Intermediate Hamiltonians for a Coulomb centre inside an attractive shell

In the continuum in three dimensions, H = −½∇² + V(r) in atomic units, with V(r) = −1/r − 0.3e^(−(r − 3)²). Bound the lowest level E with ℓ = 0 and with ℓ = 1, by splitting off a solvable Coulomb Hamiltonian H₀ and projecting the rest on N functions. Errors, in brackets, are relative to the binding energy.

Bounds are rounded outwards (lower ones down, upper ones up), and the Sturmians' κ and Z in the safe direction. Errors come from the printed numbers.

Write H = H₀ + W with W > 0. By Cauchy–Schwarz, W ≥ Σ|i⟩(B⁻¹)ᵢⱼ⟨j| for any N functions, where Bᵢⱼ = ⟨i|1/W|j⟩. Bazley takes H₀'s lowest eigenstates, so the levels are bounded below by those of an N×N matrix, but capped at the first level of H₀ that is left out. Ritz's upper bound uses ⟨i|W|j⟩ in place of B⁻¹. Integrals and eigenvalues are enclosed in interval arithmetic, and errors are measured from the middle of a validated node count's interval. The tables give that matrix's lowest eigenvalue, the cap, and the resulting bounds.

For ℓ = 0, −0.576872 < E < −0.576871, and the next level is between −0.1788 and −0.1787. The base potential −2/r leaves W = 1/r − 0.3e^(−(r − 3)²). H₀'s levels begin −2, −0.5 and −2/9, and its first two reduced radial functions are r e^(−2r) and (1 − r)r e^(−r). In the first, ⟨1/W⟩ ≈ 0.812136, whose inverse 1.23132 replaces ⟨W⟩ ≈ 1.99152. For N = 2, with normalized functions, B ≈ [[0.8121360, −0.8396376], [−0.8396376, 11.41816]] and B⁻¹ ≈ [[1.33264, 0.0979957], [0.0979957, 0.0947859]].
N | matrix's lowest | cap | lower | Ritz | lower, next level
1 | −0.7687 | −0.5 | −0.769 (33%) | −0.008 (99%) | −0.500 (180%)
2 | −0.6999 | −2/9 | −0.700 (21%) | −0.530 (8.1%) | −0.373 (109%)
3 | −0.6907 | −1/8 | −0.691 (20%) | −0.539 (6.6%) | −0.373 (109%)
4 | −0.6872 | −0.08 | −0.688 (19%) | −0.541 (6.2%) | −0.372 (108%)
6 | −0.6844 | −2/49 | −0.685 (19%) | −0.543 (5.9%) | −0.372 (108%)

The deeper base −7.7/r, tuned for N = 6, has the levels −29.645, −7.41125 and −5929/1800. In its lowest state, ⟨1/W⟩ ≈ 0.0290758, whose inverse 34.3929 replaces ⟨W⟩ ≈ 51.5899. For N = 2, with normalized functions, B ≈ [[0.02907577, −0.01083163], [−0.01083163, 0.1164965]] and B⁻¹ ≈ [[35.6269, 3.31253], [3.31253, 8.89194]].
N | matrix's lowest | cap | lower | Ritz | lower, next level
1 | 4.748 | −7.41125 | −7.42 (1190%) | 22.0 (3910%) | −7.42 (4050%)
2 | −0.2735 | −5929/1800 | −3.30 (472%) | 0.127 (122%) | −3.30 (1750%)
3 | −0.5874 | −1.8528125 | −1.86 (222%) | −0.480 (17%) | −1.86 (941%)
4 | −0.6157 | −1.1858 | −1.186 (106%) | −0.557 (3.4%) | −1.19 (566%)
6 | −0.6157 | −0.605 | −0.616 (6.8%) | −0.557 (3.4%) | −0.605 (238%)
The cap sets the lower bound on E at N = 1, 2, 3 and 4.

Bound Coulomb states are not complete, but the Sturmians Sₙ, which are r e^(−κr) times Laguerre polynomials orthonormal in the weight 1/r, are. With a base −Z/r, they make H₀ + ½κ² diagonal, with entries κ(n + 1) − Z for n = 0, 1, …. Projecting W on Sₙ/r then proves E ≥ −½κ² if that diagonal plus B⁻¹ is positive, and no omitted entry is negative. Any Z ≥ 2 keeps W positive, and Z is taken about as large as the omitted entries allow. The Ritz column uses its own κ, at which −½κ² is its result. For N = 1, κ = 1.095 and Z = 2.18 give the entries −1.085 and 0.01, and B⁻¹ ≈ 1.085043 lifts the first to 0.000043. For N = 2, κ = 1.0779 and Z = 3.2 give the entries −2.1221, −1.0442 and 0.0337. Then B ≈ [[0.46854277, −0.033132286], [−0.033132286, 0.54568472]], and the sum [[0.0213799, 0.130145], [0.130145, 0.796262]] has determinant 0.000086.
N | κ | Z | lower | Sturmian Ritz | time
1 | 1.095 | 2.18 | −0.600 (4.0%) | −0.555 (3.8%) | 0.1 s
2 | 1.0779 | 3.2 | −0.5810 (0.72%) | −0.5712 (0.98%) | 0.3 s
3 | 1.0754 | 4.3 | −0.5783 (0.25%) | −0.5739 (0.52%) | 0.4 s
4 | 1.07473 | 5.3 | −0.57753 (0.11%) | −0.5756 (0.22%) | 0.8 s
6 | 1.07427 | 7.5 | −0.57703 (0.027%) | −0.57646 (0.071%) | 1.1 s
From below, one Sturmian beats the best result with six bound states.

For ℓ = 1, −0.25216 < E < −0.25215, and the next level is between −0.06769 and −0.06768. With the base −2/r, H₀'s levels begin −0.5, −2/9 and −1/8, and its first two reduced radial functions are r²e^(−r) and (1 − r/3)r²e^(−2r/3). In the first, ⟨1/W⟩ ≈ 8.66681, whose inverse 0.115383 replaces ⟨W⟩ ≈ 0.362659. For N = 2, with normalized functions, B ≈ [[8.66681, −1.41961], [−1.41961, 6.61365]] and B⁻¹ ≈ [[0.119587, 0.0256692], [0.0256692, 0.156712]].
N | matrix's lowest | cap | lower | Ritz | lower, next level
1 | −0.3846 | −2/9 | −0.385 (53%) | −0.137 (46%) | −0.223 (229%)
2 | −0.3825 | −1/8 | −0.383 (52%) | −0.206 (18%) | −0.1250 (85%)
3 | −0.3806 | −0.08 | −0.381 (51%) | −0.213 (16%) | −0.0800 (18%)
4 | −0.3794 | −1/18 | −0.380 (51%) | −0.216 (14%) | −0.0738 (9.0%)
6 | −0.3780 | −1/32 | −0.378 (50%) | −0.218 (14%) | −0.0737 (8.9%)

The deeper base −5.5/r, tuned for N = 6, has the levels −121/32, −121/72 and −121/128. In its lowest state, ⟨1/W⟩ ≈ 0.203746, whose inverse 4.90807 replaces ⟨W⟩ ≈ 6.17621. For N = 2, with normalized functions, B ≈ [[0.203746, −0.0786373], [−0.0786373, 0.573305]] and B⁻¹ ≈ [[5.18243, 0.710847], [0.710847, 1.84178]].
N | matrix's lowest | cap | lower | Ritz | lower, next level
1 | 1.127 | −121/72 | −1.69 (570%) | 2.40 (1050%) | −1.69 (2400%)
2 | −0.1620 | −121/128 | −0.946 (275%) | −0.060 (76%) | −0.946 (1300%)
3 | −0.25326 | −0.605 | −0.605 (140%) | −0.2489 (1.3%) | −0.605 (794%)
4 | −0.25327 | −121/288 | −0.421 (67%) | −0.2490 (1.3%) | −0.421 (522%)
6 | −0.25341 | −121/512 | −0.2535 (0.53%) | −0.2503 (0.74%) | −0.237 (250%)
The cap sets the lower bound on E at N = 1, 2, 3 and 4.

With Sturmians, the entries are κ(n + 2) − Z. For N = 1, κ = 0.76 and Z = 2.27 give the entries −0.75 and 0.01, and B⁻¹ ≈ 0.751461 lifts the first to 0.0015. For N = 2, κ = 0.726 and Z = 2.9 give the entries −1.448, −0.722 and 0.004. Then B ≈ [[0.68913043, −0.030696301], [−0.030696301, 0.55950087]], and the sum [[0.00665904, 0.0798080], [0.0798080, 1.06969]] has determinant 0.00075.
N | κ | Z | lower | Sturmian Ritz | time
1 | 0.76 | 2.27 | −0.289 (15%) | −0.235 (6.8%) | 0.1 s
2 | 0.726 | 2.9 | −0.264 (4.7%) | −0.235 (6.8%) | 0.3 s
3 | 0.7184 | 3.5 | −0.2581 (2.4%) | −0.2450 (2.8%) | 0.5 s
4 | 0.7148 | 4.2 | −0.2555 (1.3%) | −0.2483 (1.5%) | 0.8 s
6 | 0.7117 | 5.6 | −0.2533 (0.45%) | −0.2495 (1.1%) | 1.2 s
From below, six Sturmians beat the best result with six bound states.